Order of two Bloch levels at Γ in a hexagonal lattice with space group P6/mmm

A particle in the infinite continuum has H = −∇² + V, with

V = 0.3 C₁ + 0.2 C₂
C₁ = [cos x + cos y + cos(x − y)] cos z
C₂ = cos(2x − y) + cos(x − 2y) + cos(x + y)

The coordinates are the phases bᵢ·r of the cell's reciprocal basis, so ∇² = ∂x² + ∂x∂y + ∂y² + 0.5∂z², with energies in units of ħ²b₁²/2m. Reciprocal vectors G = (h, j, l) have integer entries, and |G|² = h² + hj + j² + 0.5l².

At Bloch vector k = (0, 0, 0), sector A is even under (x, y, z) → (x, y, −z), and odd under (y, x, z) and (−y, −x, z). Sector B is even under (−y, −x, z) and (x, y, −z), and odd under (−x, −x + y, z). Bound their lowest levels, E_A and E_B, and Δ = E_B − E_A.

Bounds are rounded outwards (lower ones down, upper ones up). Percentages, and bounds on Δ for this V, come from the printed numbers.

Term by term V ≥ −(0.3×3 + 0.2×3) = −1.5, and subdividing the cell proves V ≥ v = −0.526.

Sector A has symmetrized waves of kinetic energy 1, 1.5, 3, …, of which 13 are needed.

function | kinetic energy t | mean square
f₁ = cos x − cos y | 1 | 1
f₂ = cos x cos z − cos y cos z | 1.5 | 1/2
f₃ = cos(2x − y) − cos(x − 2y) | 3 | 1
f₄ = cos x cos 2z − cos y cos 2z | 3 | 1/2
f₅ = cos(2x − y) cos z − cos(x − 2y) cos z | 3.5 | 1/2
f₆ = cos 2x − cos 2y | 4 | 1
f₇ = cos 2x cos z − cos 2y cos z | 4.5 | 1/2
f₈ = cos(2x − y) cos 2z − cos(x − 2y) cos 2z | 5 | 1/2
f₉ = cos 2x cos 2z − cos 2y cos 2z | 6 | 1/2
f₁₀ = cos(3x − y) − cos(x − 3y) | 7 | 1
f₁₁ = cos(2x + y) − cos(x + 2y) | 7 | 1
f₁₂ = cos(3x − y) cos z − cos(x − 3y) cos z | 7.5 | 1/2
f₁₃ = cos(2x + y) cos z − cos(x + 2y) cos z | 7.5 | 1/2

C₁f₁ = −(1/2) f₂ + (1/2) f₅ + (1/2) f₇
C₂f₁ = −(1/2) f₁ − (1/2) f₆ + (1/2) f₁₀ + (1/2) f₁₁
Vf₁ = −0.1 f₁ − 0.15 f₂ + 0.15 f₅ − 0.1 f₆ + 0.15 f₇ + 0.1 f₁₀ + 0.1 f₁₁
C₁f₂ = −(1/4) f₁ + (1/4) f₃ − (1/4) f₄ + (1/4) f₆ + (1/4) f₈ + (1/4) f₉
C₂f₂ = −(1/2) f₂ − (1/2) f₇ + (1/2) f₁₂ + (1/2) f₁₃
Vf₂ = −0.075 f₁ − 0.1 f₂ + 0.075 f₃ − 0.075 f₄ + 0.075 f₆ − 0.1 f₇ + 0.075 f₈ + 0.075 f₉ + 0.1 f₁₂ + 0.1 f₁₃

So f₁ has energy θ = 1 − 0.1 = 0.9, and squared couplings (after normalization) w₂ = 0.15²/2 = 0.01125, w₅ = 0.15²/2 = 0.01125, w₆ = 0.1² = 0.01, w₇ = 0.15²/2 = 0.01125, w₁₀ = 0.1² = 0.01 and w₁₁ = 0.1² = 0.01. Orthogonal to f₁ and f₂, H ≥ t + v ≥ 3 − 0.526 = 2.474. So E = 0.8646 is a lower bound if the Schur complement of H − E on f₁ and f₂ is nonnegative. Each other function lowers that by at most the product of its couplings over t + v − E, which leaves [[a, b], [b, c]], with
a = 0.0354 − 0.01125/2.1094 − 0.01/2.6094 − 0.01125/3.1094 − 0.02/5.6094 ≥ 0.01905
c = 0.2677 − 0.0084375/1.6094 − 0.005625/2.6094 − 0.005/3.1094 − 0.0028125/3.6094 − 0.0028125/4.6094 − 0.01/6.1094 ≥ 0.25566
|b| = |−0.075 + 0.0075/2.6094 + 0.0075/3.1094| ≤ 0.06972
As a > 0 and ac ≥ b², E_A ≥ 0.8646. From above, f₁ + u f₂ has energy (0.9 − 0.15 u + 0.7 u²)/(1 + 0.5 u²), and u = 0.29 gives E_A ≤ 0.8785.

Sector B starts at t = 1, 1.5, 3, …, of which eight are needed.

function | t | mean square
g₁ = sin x − sin y − sin(x − y) | 1 | 3/2
g₂ = [sin x − sin y − sin(x − y)] cos z | 1.5 | 3/4
g₃ = [sin x − sin y − sin(x − y)] cos 2z | 3 | 3/4
g₄ = sin 2x − sin 2y − sin(2x − 2y) | 4 | 3/2
g₅ = [sin 2x − sin 2y − sin(2x − 2y)] cos z | 4.5 | 3/4
g₆ = [sin 2x − sin 2y − sin(2x − 2y)] cos 2z | 6 | 3/4
g₇ = sin(3x − 2y) − sin(3x − y) + sin(2x − 3y) − sin(2x + y) − sin(x − 3y) + sin(x + 2y) | 7 | 3
g₈ = [sin(3x − 2y) − sin(3x − y) + sin(2x − 3y) − sin(2x + y) − sin(x − 3y) + sin(x + 2y)] cos z | 7.5 | 3/2

C₁g₁ = −g₂ + (1/2) g₅
C₂g₁ = g₁ − g₄ − (1/2) g₇
Vg₁ = 0.2 g₁ − 0.3 g₂ − 0.2 g₄ + 0.15 g₅ − 0.1 g₇
C₁g₂ = −(1/2) g₁ − (1/2) g₃ + (1/4) g₄ + (1/4) g₆
C₂g₂ = g₂ − g₅ − (1/2) g₈
Vg₂ = −0.15 g₁ + 0.2 g₂ − 0.15 g₃ + 0.075 g₄ − 0.2 g₅ + 0.075 g₆ − 0.1 g₈

Here θ = 1 + 0.2 = 1.2, and w₂ = 0.3²/2 = 0.045, w₄ = 0.2² = 0.04, w₅ = 0.15²/2 = 0.01125 and w₇ = 0.1²×2 = 0.02. Keeping g₁ and g₂, with E = 1.106 below 3 − 0.526:
a = 0.094 − 0.04/2.368 − 0.01125/2.868 − 0.02/5.368 ≥ 0.0694
c = 0.297 − 0.01125/1.368 − 0.005625/2.368 − 0.02/2.868 − 0.0028125/4.368 − 0.01/5.868 ≥ 0.277
|b| = |−0.15 + 0.015/2.368 + 0.015/2.868| ≤ 0.1385
As a > 0 and ac ≥ b², E_B ≥ 1.106. From above, g₁ + u g₂ has energy (1.2 − 0.3 u + 0.85 u²)/(1 + 0.5 u²), and u = 0.52 gives E_B ≤ 1.123.

So far 0.2275 ≤ Δ ≤ 0.2584, which already puts A lower. Now let P project on a sector's n functions of least kinetic energy, listed above or not. Ritz's upper bound ignores the rest. Schur's lower bound keeps the couplings to them, but lowers V to −0.526 among them. Aronszajn's lowers W = V + 0.526 ≥ 0 to WP(PWP)⁻¹PW, and also bounds the second level, which Temple's inequality needs.

sector | n | Ritz (upper) | Schur | Aronszajn | Temple | (upper − best lower)/splitting | time
A | 1 | 0.900 | 0.813 | 0.824 | 0.497 | 31% | 4 ms
A | 4 | 0.879 | 0.864 | 0.865 | 0.792 | 5.8% | 4 ms
A | 9 | 0.8697 | 0.8664 | 0.8664 | 0.8350 | 1.4% | 5 ms
A | 23 | 0.866744 | 0.866732 | 0.866732 | 0.866513 | 0.0049% | 6 ms
A | 52 | 0.86673310 | 0.86673285 | 0.86673285 | 0.86672503 | 0.00010% | 11 ms
B | 1 | 1.20 | 0.84 | 0.88 | 0.23 | 132% | 5 ms
B | 3 | 1.121 | 1.106 | 1.107 | 1.047 | 5.8% | 5 ms
B | 7 | 1.1125 | 1.1090 | 1.1090 | 1.0823 | 1.4% | 5 ms
B | 16 | 1.1093465 | 1.1093383 | 1.1093384 | 1.1091917 | 0.0033% | 5 ms
B | 37 | 1.10933877 | 1.10933876 | 1.10933876 | 1.10933872 | 4.1×10⁻⁶% | 7 ms

Hence 0.24260566 ≤ Δ ≤ 0.24260592, and A is lower. Among all the levels at this k (uncertified), E_A is shared by bands 6 and 7 and E_B is band 8.

First-order perturbation theory gives Δ = 0.3. Second order gives 0.9 − 0.01125/0.5 − 0.01125/2.5 − 0.01/3 − 0.01125/3.5 − 0.02/6 ≈ 0.8631 for A, which is provably too low, by about 1.5% of |Δ|. For B it gives 1.2 − 0.045/0.5 − 0.04/3 − 0.01125/3.5 − 0.02/6 ≈ 1.0901, which is provably too low, by about 7.9% of |Δ|.

With λV in place of V, the two unrounded second-order sums predict Δ ≈ 0.3 λ − 0.073 λ².

λ | predicted | certified Δ
−1 | −0.373 | [−0.368, −0.367]
0.25 | 0.0704 | [0.0706, 0.0707]
0.5 | 0.132 | [0.133, 0.134]
1 | 0.227 | [0.242, 0.243]
2 | 0.308 | [0.432, 0.433]
4 | 0.0320 | [0.795, 0.796]